An off-centre donor in a flat parabolic dot and a perpendicular magnetic field

The confinement has ω_x = 0.25 and ω_y = 0.25, and B = 1 lies along z. In effective atomic units and without spin, H = ½(p + A)² + 0.03125(x − 3)² + 0.03125y² − 1/r, with A = (−½y, ½x). Enclose E, the lowest level, in the 2D continuum.

Bounds, including intermediate ones, are rounded outwards (lower ones down, upper ones up). Gaps and percentages come from the printed numbers.

Expanded, H = H₀ − 1/r with H₀ = ½p² + (5/32)r² − 0.1875x + ½L_z + 9/32. Its normal modes have Ω⁴ − 1.125Ω² + 1/256 = 0, or Ω = 0.05902 and 1.059. So its spectrum starts at E₀ ≈ 0.5590.

By the diamagnetic inequality, 0.4975(p + A)² − 1/r ≥ −2/0.995. The rest of H is at least 0.017, so E ≥ −1.994. Giving 0.085p² to the attraction puts its level n = 1/2 at −2/0.17. Then H₀ − 0.085p² has Ω⁴ − 1.01875Ω² + 8.789e-5 = 0, or Ω = 0.009289 and 1.009; and a classical minimum of −1.275, so it's at least −0.766. Together, E ≥ −12.531. From above, the trial function e^(−λr) with n, m = 1/2, 0 has ⟨H⟩ = 0.5λ² − 2λ + 9/32 + (15/64)/λ², and λ = 2.1 gives E ≤ −1.660.

To prove E ≥ ε, show that H − ε has no negative eigenvalue. For a share t of the kinetic energy, write H − ε = [t(p² + λ²)/2 − 1/r] + W. The bracket is diagonal in the Sturmians, which are Coulomb functions with the common exponent λ and ⟨1/r⟩ = 1. Its entries are tλn − 1, with n = radial nodes + |m| + ½, so only the first few are negative. If W ≥ 0, then W ≥ WP(PWP)⁻¹PW for any projector P (Aronszajn), and with P on a few Sturmians that leaves a finite matrix. For one function φ, with w = ⟨s, Wφ⟩ on each Sturmian s, the determinant changes sign, so that one negative eigenvalue is lifted, if ⟨φ, Wφ⟩ + Σw²/(tλn − 1) < 0. Sturmians left out of a table have w = 0.

Take t = 0.153, λ = 7 and ε = −4. Then H₀ − 0.0765p² has Ω⁴ − 1.029375Ω² + 2.15723e-4 = 0, or Ω = 0.0144779 and 1.01448; and a classical minimum of −1377/1880, so it's at least −0.21797. That is at least ε + tλ²/2 = −0.2515, so W ≥ 0. For the single Sturmian φ with n, m = 1/2, 0, which L_z annihilates,
  Wφ = [2.9645/r − 20.21875 + (5/32)r² − 0.1875x]φ.
The table has each operator's element between s and φ at λ = 1. By scaling, w is their sum with the weights −20.21875/7 ≈ −2.8884, 0.15625/7³ ≈ 4.5554e-4 and −0.1875/7² ≈ −0.0038265, plus 2.9645 for s = φ.
s (n, m) | overlap | r² | x | w | tλn − 1 | w²/(tλn − 1)
1/2, 0 | 1/2 | 3/4 | 0 | 1.5206 | −0.4645 | −4.9779
3/2, 0 | −1/2 | −9/4 | 0 | 1.4432 | 0.6065 | 3.4342
3/2, 1 | 0 | 0 | 3√2/8 | −0.0020293 | 0.6065 | 6.79e-6
3/2, −1 | 0 | 0 | 3√2/8 | −0.0020293 | 0.6065 | 6.79e-6
5/2, 0 | 0 | 9/4 | 0 | 0.0010250 | 1.6775 | 6.26e-7
5/2, 1 | 0 | 0 | −√6/8 | 0.0011716 | 1.6775 | 8.18e-7
5/2, −1 | 0 | 0 | −√6/8 | 0.0011716 | 1.6775 | 8.18e-7
7/2, 0 | 0 | −3/4 | 0 | −3.4166e-4 | 2.7485 | 4.25e-8
The last column and ⟨φ, Wφ⟩ = 1.5206 add up to −0.023 < 0. That lifts the bracket's only negative entry, so E ≥ −4.

A mixture φ = Σ c·s does better, at t = 0.14, λ = 5 and ε = −1.91. Then H₀ − 0.07p² has Ω⁴ − 1.0375Ω² + 0.0003515625 = 0, or Ω = 0.01841103 and 1.018411; and a classical minimum of −0.525, so it's at least −0.0065890. That covers ε + tλ²/2 = −0.16. With ⟨X⟩ for ⟨s, Xφ⟩ at λ = 5,
  w = ⟨s, Wφ⟩ = 4.3·n·c − 10.30875⟨1⟩ + 0.15625⟨r²⟩ − 0.1875⟨x⟩, as L_z annihilates φ.
s (n, m) | c | ⟨1⟩ | ⟨r²⟩ | ⟨x⟩ | w | tλn − 1 | w²/(tλn − 1)
1/2, 0 | 15 | 2.0000 | 0.19800 | 0 | 11.663 | −0.65 | −209.27
3/2, 0 | −5 | −3.2000 | −0.78600 | 0 | 0.61519 | 0.05 | 7.5692
3/2, 1 | 0 | 0 | 0 | 0.70004 | −0.13126 | 0.05 | 0.345
3/2, −1 | 0 | 0 | 0 | 0.70004 | −0.13126 | 0.05 | 0.345
5/2, 0 | 1 | 1.5000 | 1.2300 | 0 | −4.5209 | 0.75 | 27.251
5/2, 1 | 0 | 0 | 0 | −0.79608 | 0.14927 | 0.75 | 0.0297
5/2, −1 | 0 | 0 | 0 | −0.79608 | 0.14927 | 0.75 | 0.0297
7/2, 0 | 0 | −0.30000 | −0.95400 | 0 | 2.9436 | 1.45 | 5.9757
7/2, 1 | 0 | 0 | 0 | 0.36373 | −0.068199 | 1.45 | 0.00321
7/2, −1 | 0 | 0 | 0 | 0.36373 | −0.068199 | 1.45 | 0.00321
9/2, 0 | 0 | 0 | 0.37200 | 0 | 0.058125 | 2.15 | 0.00157
9/2, 1 | 0 | 0 | 0 | −0.067082 | 0.012578 | 2.15 | 7.36e-5
9/2, −1 | 0 | 0 | 0 | −0.067082 | 0.012578 | 2.15 | 7.36e-5
11/2, 0 | 0 | 0 | −0.060000 | 0 | −0.0093750 | 2.85 | 3.08e-5
Here Σ cw = 167.3 and the last column sums to −167.7. Their total is negative, so E ≥ −1.91.

Now P takes all Sturmians with n ≤ N. The upper bound is Rayleigh–Ritz's in the same shells, with its own λ, and both are checked in interval arithmetic.
N | functions | λ | t | lower | upper | gap/binding | seconds, given λ
1/2 | 1 | 6.5 | 0.16 | −4.2 | −1.66 | 1.1 | 0.04
3/2 | 4 | 2.5 | 0.176 | −1.701 | −1.6654 | 0.016 | 0.04
5/2 | 9 | 2 | 0.177 | −1.6673 | −1.66555 | 7.9e-4 | 0.05
9/2 | 25 | 2.5 | 0.17 | −1.665626 | −1.6656139 | 5.4e-6 | 0.03
13/2 | 49 | 3 | 0.17 | −1.66561500 | −1.66561488 | 5.4e-8 | 0.05
λ and t are only roughly tuned in each row, so a row can do worse than an earlier bound. With E₀ ≈ 0.559016994, the binding energy obeys 2.22463187 ≤ E₀ − E ≤ 2.22463200, and relative gaps use its lower end. The earlier lower bounds fall short of the best upper one by 15% (diamagnetic inequality), 488% (shared kinetic energy), 105% (one-function projection) and 11% (mixture).

Perturbation theory from −2 adds 87/256 at first order, and −0.003791 (|m| = 0) and −0.002884 (|m| = 1) at second order. Its total, −1.66683, is below the best lower bound by 0.055% of the binding energy.

The best Ritz function's moments (uncertified), with the first trial's in brackets, are ⟨1/r⟩ ≈ 4.09 (4.20), ⟨x²⟩ ≈ 0.172 (0.170), ⟨y²⟩ ≈ 0.170 (0.170), ⟨x⟩ ≈ 0.0256 (0) and ⟨L_z⟩ ≈ −4.28e-4 (0). The weights of abs(m) = 0, 1 and 2 are 0.9989, 0.0010 and 2.4e-6.

Varying a factor on the confining frequencies:
factor | E₀ | binding at least | at most
0.3 | 0.5056 | 2.4344 | 2.4345
0.7 | 0.5297 | 2.3424 | 2.3425
1 | 0.5590 | 2.2246 | 2.2247
1.4 | 0.6103 | 2.0024 | 2.0025

The lowest level of H + gx is concave in g, and its slope is the mean ⟨x⟩. So the chords between lower bounds at ±g and E ≤ −1.66561488 enclose that mean.
g | lower at g | lower at −g | mean ≥ | ≤
0.06 | −1.66432785 | −1.66740387 | 0.0214 | 0.0299
0.006 | −1.66546387 | −1.66577115 | 0.02516 | 0.02605
0.0006 | −1.66559966 | −1.66563039 | 0.02536 | 0.02585